Stark shift of 3-vinylthiophene at 100 kV/cm

Treat 3-vinylthiophene (SMILES C=Cc1ccsc1), with the dihedral C(also bonded to H and S)–C–C–C near 180°, as a rigid rotor with principal axes a, b and c, ignoring nuclear spin and any torsion or inversion (whose tunnelling can average away a component of a real dipole). Its calculated dipole (B3LYP/def2-SVPD) is 0.2 D along the a axis and 0.19 D along the b axis. With no angular momentum about the field, a state is a function of the field's direction n = (x, y, z) in the frame (a, b, c). In GHz, with its rounded rotational constants, a coupling of 0.5034 per D·kV/cm and L = −i n×∇ on the unit sphere,

H = 6.64 L_x² + 1.45 L_y² + 1.19 L_z² − 10.1x − 9.6y.

Bound its lowest eigenvalue E, and how well 100 kV/cm orients the dipole. All claims are about this model, not about experiment.

Bounds, including derived ones and any figure marked "at least", are rounded outwards (lower ones down, upper ones up), and the field term's minimum is rounded down. Gaps and percentages come from the printed bounds.

The field term alone gives E ≥ −13.9345. To use the kinetic energy, take Barta's bound E ≥ min Hψ/ψ with ψ = exp(k·n). The linear part of this local energy is (2.64k_x − 10.1)x + (7.83k_y − 9.6)y, when k_z = 0, and the rest is −6.64(n×k)_x² − 1.45(n×k)_y² − 1.19(n×k)_z². Cancelling the linear part, with k ≈ (3.83, 1.23, 0), proves E ≥ −31.3, worse than before. The better choice k = (1.2, 0.7, 0) has

Hψ/ψ ≈ −6.932x − 4.119y − 0.583x² + 1.999xy − 1.714y² − 5.342z².

Add 5.35(x² + y² + z² − 1), which is zero, and complete the squares:

4.767(x + 0.2097y − 0.7271)² + 3.427(y − 0.3889)² + 0.0084z² − 8.388.

Done in exact fractions, this gives E ≥ −8.39.

From above, k = (1.7, 0.86, 0) has |⟨n⟩| = coth 2|k| − 1/(2|k|) = 0.738535, with |k| = 1.90515, and energy (0.738535/1.90515)(1.32·1.7² + 3.915·0.86² − 10.1·1.7 − 9.6·0.86). Hence E ≤ −7.255.

For a convergent ladder, keep the spherical harmonics up to J, and within the rest replace the field term by its minimum, about −13.9345. That lowers H and leaves only shell J + 1 coupled; higher shells lie above 1.19(J + 2)(J + 3) − 13.9345. At J = 0 the coupled levels solve E = −10.1²/[3(−11.29 − E)] − 9.6²/[3(−6.10 − E)], the rest of shell 1 lies at −5.84, and the bound is the least of all these.

J | lower | Ritz (upper) | gap/|E| | time
0 | −15 | 0 | 205% | 6 ms
1 | −10.1 | −6.0 | 56% | 5 ms
2 | −7.43 | −7.19 | 3.3% | 7 ms
3 | −7.3108 | −7.3033 | 0.10% | 6 ms
4 | −7.30822 | −7.30807 | 0.0021% | 7 ms
5 | −7.3081778 | −7.3081761 | 2.3×10⁻⁵% | 9 ms
6 | −7.3081775 | −7.3081774 | 1.4×10⁻⁶% | 10 ms

So the exponentials miss E by 15% from below and 0.73% from above, and the ladder passes them at J = 2 and J = 3. Second-order perturbation theory, −(10.1²/2.64 + 9.6²/7.83)/3 = −16.80, is too low by at least 9.4. Harmonic libration about the field, with quanta 5.759 and 10.44, gives half their sum less 13.9345, or −5.835, too high by at least 1.4. Taken alone, the dipole along a gives [−5.6241, −5.6240] and the dipole along b gives [−3.1462, −3.1461]; their sum is too low by at least 1.4.

E is concave in the field, and its slope against the relative field is −√(10.1² + 9.6²)⟨cos⟩, for the angle between dipole and field. At 99 and 101 kV/cm it is at least −7.20969 and −7.40687, against at most −7.30817 midway. So (−7.20969 + 7.30817)/0.01 ≤ √(10.1² + 9.6²)⟨cos⟩ ≤ (−7.30817 + 7.40687)/0.01, and for 3-vinylthiophene ⟨cos⟩ lies in [0.7067, 0.7084]. The last Ritz state has ⟨n⟩ = (0.65, 0.343, 0), uncertified, for a dipole along (0.725, 0.689, 0). The next eigenvalue of this H, 2.64 above E without a field, lies in [−0.2870494, −0.2870486] by the last row's matrices, which is 7.02112 to 7.02113 above it.

Gaps and ratios use the printed bounds unless stated. Intermediate decimals and uncertified values are each rounded from full precision, but the libration estimate uses the printed ones. The comparisons with E use the table's best bounds, which are tighter than the worked exponentials'.